A ground-state bootstrap for a spin-½ chain of period two with XX, XZ and X terms

Each cell n ∈ ℤ has two spins ½, with Pauli matrices (Xₙ, Yₙ, Zₙ) and (X′ₙ, Y′ₙ, Z′ₙ), and

H = Σₙ [X′ₙXₙ₊₁ − X′ₙZₙ₊₁ − 1.5 XₙZ′ₙ − 0.5 X′ₙ].

Without a trial state, bound ⟨Zₙ⟩ and the energy per cell, e, in every translation-invariant ground state.

Bounds are rounded outwards (lower ones down, upper ones up). Widths and percentages come from the printed bounds.

A ground state is stationary and no local operator A can lower its energy, so ⟨[H, A]⟩ = 0 and ⟨A†[H, A]⟩ ≥ 0. For example,

[H, Xₙ] = 2i(−X′ₙ₋₁Yₙ),
[H, Zₙ] = 2i(−X′ₙ₋₁Yₙ + 1.5YₙZ′ₙ),
[H, X′ₙ] = 2i(−1.5XₙY′ₙ),
[H, Z′ₙ] = 2i(0.5Y′ₙ − Y′ₙXₙ₊₁ + Y′ₙZₙ₊₁).

A semidefinite program over locally translation-invariant density matrices on four spins (ordered 1, 1′, 2, …) gives only ⟨Zₙ⟩ ≥ −1. Each line adds one equation, or the real part of one inequality, rescaled and with its strings translated to the origin. It was picked for its gain and brevity, from up to 12 violated ones tried at that step. Its value at the previous optimum and the program's new bound follow.
- A = X′₁ + iX₁Y′₁: ⟨X′₁ + 6X₁Z′₁ − 2X′₁X₂ + 4X′₁Z₂⟩ ≥ 6 (was 0.00), and now ⟨Zₙ⟩ ≥ −0.775.
- A = Y′₁ − 2iZ′₁X₂: ⟨4X₁ + 5X′₁ + 3X₁Z′₁ − 10X′₁X₂ + 2X′₁Z₂⟩ ≥ 8 (was 4.07), and now ⟨Zₙ⟩ ≥ −0.665.
- A = Y₁Z′₁: ⟨3Z₁ − Y₁Y′₁ + 2Y₁Y′₁X₂ − 2Y₁Y′₁Z₂ − 2X′₁X₂Z′₂ − 2X′₁Z₂Z′₂⟩ = 0 (was −1.45), and now ⟨Zₙ⟩ ≥ −0.575.
- A = Z′₁Y₂X′₂: ⟨Y′₁Y₂X′₂⟩ = 0 (was 0.51), and now ⟨Zₙ⟩ ≥ −0.561.

Starting afresh from ⟨Zₙ⟩ ≤ 1:
- A = 2Y′₁ + iZ′₁ − 2iX₁X′₁: ⟨8X₁ − 8Z₁ + 11X′₁ + 26X₁Z′₁ − 10X′₁X₂ + 18X′₁Z₂ − 4X₁Z′₁X₂ + 4X₁Z′₁Z₂ − 4X′₁Y₂Y′₂⟩ ≥ 28 (was −8.00), and now ⟨Zₙ⟩ ≤ 0.934.
- A = Y₁X′₁: ⟨X′₁X₂X′₂ + X′₁Z₂X′₂⟩ = 0 (was 0.87), and now ⟨Zₙ⟩ ≤ 0.794.
- A = Y₁Z′₁: ⟨3Z₁ − Y₁Y′₁ + 2Y₁Y′₁X₂ − 2Y₁Y′₁Z₂ − 2X′₁X₂Z′₂ − 2X′₁Z₂Z′₂⟩ = 0 (was 1.75), and now ⟨Zₙ⟩ ≤ 0.729.
- A = X′₁Y₂X′₂: ⟨2X₁X′₁ + 2Z₁X′₁ − 3X₁Y′₁Y₂X′₂⟩ = 0 (was 0.72), and now ⟨Zₙ⟩ ≤ 0.712.

Starting afresh from e ≤ 2.373:
- A = X′₁ + 2iX₁Y′₁ + iY₁Z′₁: ⟨4Z₁ − 5X′₁ − 18X₁Z′₁ + 12Y₁Y′₁ − 6Z₁X′₁ + 12X′₁X₂ − 20X′₁Z₂ − 8Z₁X₂ + 8Z₁Z₂ + 8X′₁X′₂⟩ ≤ −12 (was 52.42), and now e ≤ 0.921.
- A = 2X′₁ + 2iX₁Y′₁ − iY₁Z′₁: ⟨4Z₁ + 5X′₁ + 27X₁Z′₁ + 12Y₁Y′₁ − 12Z₁X′₁ − 12X′₁X₂ + 20X′₁Z₂ − 8Z₁X₂ + 8Z₁Z₂ + 8X′₁X′₂⟩ ≥ 24 (was −42.96), and now e ≤ −0.778.
- A = Y′₁ − 2iZ′₁X₂: ⟨4X₁ + 5X′₁ + 3X₁Z′₁ − 10X′₁X₂ + 2X′₁Z₂⟩ ≥ 8 (was −4.10), and now e ≤ −1.056.

The state may be averaged over complex conjugation and over the Pauli strings that commute with H, which settles many equations. With the remaining ones that fit the window (for single strings A within it), and the inequalities of all A on k adjacent spins, the bounds are as follows. Widths are those of e, relative to the estimate |e| ≈ 2.3607 from the trial state below.

spins | k | equations | ⟨Zₙ⟩ | e | width / |e| | time
3 | 1 | 3 | −0.981 to 0.920 | −2.400 to 0.001 | 102% | 0.05 s
4 | 2 | 15 | −0.233 to 0.602 | −2.368 to −1.843 | 22% | 0.1 s
5 | 3 | 66 | 0.5465 to 0.5479 | −2.36093 to −2.36045 | 0.020% | 3 s

A matrix-product state of bond dimension 8 has ⟨Zₙ⟩ = 0.5473 and proves e ≤ −2.3607. On five spins:

conditions | ⟨Zₙ⟩
equations only | −0.788 to 0.745
equations, k = 1 | −0.760 to 0.694
equations, k = 2 | 0.015 to 0.555
equations, k = 3 | 0.5465 to 0.5479
e ≤ −2.3607 only | 0.516 to 0.575
equations, k = 3, e ≤ −2.3607 | 0.5465 to 0.5478

The interval from commutators, of width 0.0014, is 42 times narrower than the one from the trial energy, of width 0.059. On five spins positivity alone gives e ≥ −2.36126, and commutators raise that to −2.36093, closing about 59% of its gap to −2.3607. Without a trial state, the best bounds are 0.5465 ≤ ⟨Zₙ⟩ ≤ 0.5479 and −2.36093 ≤ e ≤ −2.36045. They come from the first table's row for five spins. The programs' certificates are not printed.